An exciton in a square quantum well in a magnetic field

An electron and a hole with m_h/m_e = 4 lie between hard walls at z = 0 and 0.125. With p their relative momentum in the plane and r their distance, H = ½(p + A)² − 0.4∂²/∂z_e² − 0.1∂²/∂z_h² − 1/r, and A = (−y, x), in effective atomic units. In the continuum, enclose E, the lowest level with L_z = 0 that is even about the midplane, measured from 32π² + 1.

Bounds are rounded outwards (lower ones down, upper ones up), with the costs Δ rounded down, and θ and the lowest K up. Percentages come from the printed bounds, and the one after “at most” is rounded up.

With ρ the distance in the plane, 1/r ≤ 1/ρ, and dropping the diamagnetic term gives the two-dimensional level n = 1/2, E ≥ −2 − 1, the last term being B(L_z − 1)/2.

Subband n is sin(nπz/0.125). The next six pairs of electron and hole subbands of even parity, (1, 3), (2, 2), (1, 5), (2, 4), (3, 1) and (3, 3), cost 8/5, 3, 24/5, 27/5, 32/5 and 8 times 32π² more than the lowest, or at least Δ = 505, 947, 1515, 1705, 2021 and 2526. Hydrogen's ground state and the diamagnetic inequality give ⟨1/r⟩ ≤ √(2⟨K⟩) for the whole kinetic energy K. The ratio of that bound to K's excess over the threshold falls as K grows. So in the higher subbands it is greatest at their lowest K, about 823, where it's √1646/505 ≤ θ = 0.081. So 0.919Δ is left after the attraction. Let V(ρ) be the elements of 1/r from the lowest subband, with V₁ the diagonal one. Keeping that subband alone, the planar well of depth V₁ bounds E from above. Completing a square with each higher subband's remaining cost gives the deeper well W = V₁ + ΣV²/(0.919Δ), which bounds it from below. The table shows three of the V. Its W sums five, unrounded, and charges the rest of the variance to the sixth Δ.
ρ | 1/ρ | V₁ | V to (1, 3) | V to (2, 2) | V to (1, 5) | variance of 1/r | W | 0.99/ρ − 0.02 + 0.5ρ²
0.005 | 200 | 64.1 | −13 | 26 | −0.28 | 2600 | 66.1 | 198
0.009 | 111 | 50.6 | −9.1 | 17 | −0.26 | 870 | 51.3 | 110
0.02 | 50.0 | 33.4 | −4.3 | 7.8 | −0.22 | 130 | 33.5 | 49.5
0.03 | 33.3 | 25.7 | −2.5 | 4.5 | −0.18 | 38 | 25.7 | 33.0
0.06 | 16.7 | 15.1 | −0.72 | 1.3 | −0.082 | 2.7 | 15.1 | 16.5
0.1 | 10.0 | 9.57 | −0.22 | 0.38 | −0.032 | 0.25 | 9.57 | 9.89
0.2 | 5.00 | 4.94 | −0.034 | 0.058 | −0.0059 | 0.0058 | 4.94 | 4.95
0.4 | 2.50 | 2.49 | −0.0045 | 0.0078 | −8.2e-4 | 1.0e-4 | 2.49 | 2.54
0.7 | 1.43 | 1.43 | −8.6e-4 | 0.0015 | −1.6e-4 | 3.7e-6 | 1.43 | 1.64
1 | 1.00 | 0.999 | −3.0e-4 | 5.1e-4 | −5.5e-5 | 4.4e-7 | 0.999 | 1.47
The last column is proved to exceed W, so E ≥ −1 + 0.02 − 0.99²/(2·0.5²) ≥ −2.95. The mean squared separation along z is (1/64)·(1/6 − 1/π²) ≈ 0.001021, so far out V₁ ≈ 1/ρ − 5.11e-4/ρ³.

Fine staircases put V₁'s level between −2.52310 and −2.52067, so E ≤ −2.52067. All the V² add up to the variance of 1/r in the lowest subband, so W's sum can stop after a few terms, with the remainder charged to the next Δ:
terms | next Δ | lower | gap/binding | seconds
0 | 505 | −2.52911 | 0.33% | 0.5
1 | 947 | −2.52653 | 0.23% | 0.6
2 | 1515 | −2.52576 | 0.20% | 0.5
3 | 1705 | −2.52562 | 0.20% | 0.6
5 | 2526 | −2.52530 | 0.18% | 0.6
So one subband misses at most 0.19% of the binding energy, which is taken at the upper bound. The staircases' own error is 52% of the last gap.

The one-subband state has ⟨ρ⟩ ≈ 0.493 and ⟨V₁⟩ ≈ 3.49, and ⟨V²⟩/Δ is 0.22/505 ≈ 4.4e-4 for (1, 3), 0.78/947 ≈ 8.2e-4 for (2, 2), 6.1e-4/1515 ≈ 4.0e-7 for (1, 5), 0.076/1705 ≈ 4.5e-5 for (2, 4) and 0.22/2021 ≈ 1.1e-4 for (3, 1) (uncertified).

Scaling the width, with each E measured from its own subband:
width | θ | lower | upper | gap/binding
0.0375 | 0.025 | −2.72097 | −2.71941 | 0.057%
0.075 | 0.049 | −2.62808 | −2.62537 | 0.10%
0.1 | 0.065 | −2.57423 | −2.57061 | 0.14%
0.125 | 0.081 | −2.52530 | −2.52067 | 0.18%
0.15 | 0.097 | −2.48044 | −2.47469 | 0.23%